Stability against breakup of charges (+5, −1, −2, −1, −1) of masses (10, 3, 3, 1, 1)

Five point charges move in continuous three-dimensional space, with H = Σ pᵢ²/2mᵢ + Σᵢ<ⱼ qᵢqⱼ/rᵢⱼ and ħ = 1. Particles 1 to 5 have charges +5, −1, −2, −1, −1 and masses 10, 3, 3, 1, 1. E is the bottom of the spectrum, at zero total momentum, with identical particles symmetric in space. Labels such as 12 name groups of particles. Is there a bound state, and by how much?

All bounds are rounded outwards (lower ones down, upper ones up). Percentages come from the printed numbers and, except the first trial function's, are rounded down.

By the HVZ theorem the continuum starts at the lowest breakup into two fragments. A trial energy proves binding only against lower bounds on those. A fragment with no attraction counts as 0, and a pair with attraction −g/r and ν = 1/mᵢ + 1/mⱼ has −g²/(2ν). Triples are bounded below by a verified local energy (Barta) or by their pairs, and quadruples by a splitting into triples. Upper bounds come from Gaussians or from their own breakups. Rounded outwards:
12: g = 5, ν = 13/30, energy [−28.847, −28.846]
13: g = 10, ν = 13/30, energy [−115.385, −115.384]
14, 15: g = 5, ν = 1.1, energy [−11.364, −11.363]
123: [−128.172, −127.850], at least 10% below its pair 13
124, 125: [−36.678, −36.596], at least 26% below its pair 12
134, 135: [−119.890, −119.667], at least 3.7% below its pair 13
145: [−20.050, −20.013], at least 76% below its pair 14
1234, 1235: [−130.364, −129.909]
1245: [−42.228, −42.064]
1345: [−122.592, −122.298]

The breakups, up to symmetry, are:
fragments | their charges | energy
1234 + 5 | +1, −1 | [−130.364, −129.909]
123 + 45 | +2, −2 | [−128.172, −127.850]
1345 + 2 | +1, −1 | [−122.592, −122.298]
134 + 25 | +2, −2 | [−119.890, −119.667]
245 + 13 | −3, +3 | [−115.385, −115.384]
1245 + 3 | +2, −2 | [−42.228, −42.064]
124 + 35 | +3, −3 | [−36.678, −36.596]
345 + 12 | −4, +4 | [−28.847, −28.846]
145 + 23 | +3, −3 | [−20.050, −20.013]
234 + 15 | −4, +4 | [−11.364, −11.363]
2345 + 1 | −5, +5 | 0
The lowest is 1234 + 5. If the lowest breakup has oppositely charged fragments, their 1/r tail binds them. Here every breakup is of that type. So the system is bound whatever a trial function gives.

A first trial function is exp(−Σ aᵢⱼrᵢⱼ²), with a₁₂ = 16, a₁₃ = 150, a₁₄ = a₁₅ = 0.69 and the rest zero. Its kinetic energy is (3/2)Σaν ≈ (3/2)(16 × 13/30 + 150 × 13/30 + 2 × 0.69 × 1.1) ≈ 110.2. Each ⟨1/r⟩ is √(8/(πΩ)), where Ω is the pair's resistance in a network of conductances aᵢⱼ: Ω₁₂ = 0.06250, Ω₁₃ = 0.006667, Ω₁₄ = Ω₁₅ = 1.449, Ω₂₃ = 0.06917, Ω₂₄ = Ω₂₅ = 1.512, Ω₃₄ = Ω₃₅ = 1.456, Ω₄₅ = 2.899. The potential energy is −5 × 6.383 − 10 × 19.54 − 10 × 1.326 + 2 × 6.068 + 2 × 1.298 + 4 × 1.322 + 0.9372 ≈ −219.6. The total, about −109.4, is 16% short of −130.364.

Sums of such Gaussians, symmetrized and with every aᵢⱼ locally optimized as a random search adds terms, under a growing cap on their widths, give in ball arithmetic the upper bounds U. Margins are relative, and rounded down.
Gaussians | U | margin below −130.364 | below −129.909 (no proof) | seconds
1 | −110.0 | −15.7% | −15.4% | 0.03
4 | −128.5 | −1.43% | −1.09% | 0.1
12 | −130.2 | −0.126% | 0.224% | 0.7
35 | −130.749 | 0.295% | 0.646% | 2.1
100 | −130.824 | 0.352% | 0.704% | 6.8
300 | −130.835 | 0.361% | 0.712% | 37

U first passes −130.364 with 35 Gaussians. The system is bound, by at least 0.471. A separate splitting of H into triples gives E ≥ −131.49, so the binding energy is at most 1.59.

In the last trial state (⟨1/r⟩ is rounded so as to raise the energy, and ⟨r⟩ is uncertified):
pairs | qᵢqⱼ | ⟨1/r⟩ | ⟨r⟩ | ⟨r⟩ of the pair alone
12 | −5 | 8.3374 | 0.187 | 0.130
13 | −10 | 22.790 | 0.0661 | 0.0650
14, 15 | −5 | 1.7766 | 0.911 | 0.330
23 | +2 | 7.2171 | 0.198 | –
24, 25 | +1 | 1.6330 | 0.934 | –
34, 35 | +2 | 1.7504 | 0.913 | –
45 | +1 | 0.98385 | 1.38 | –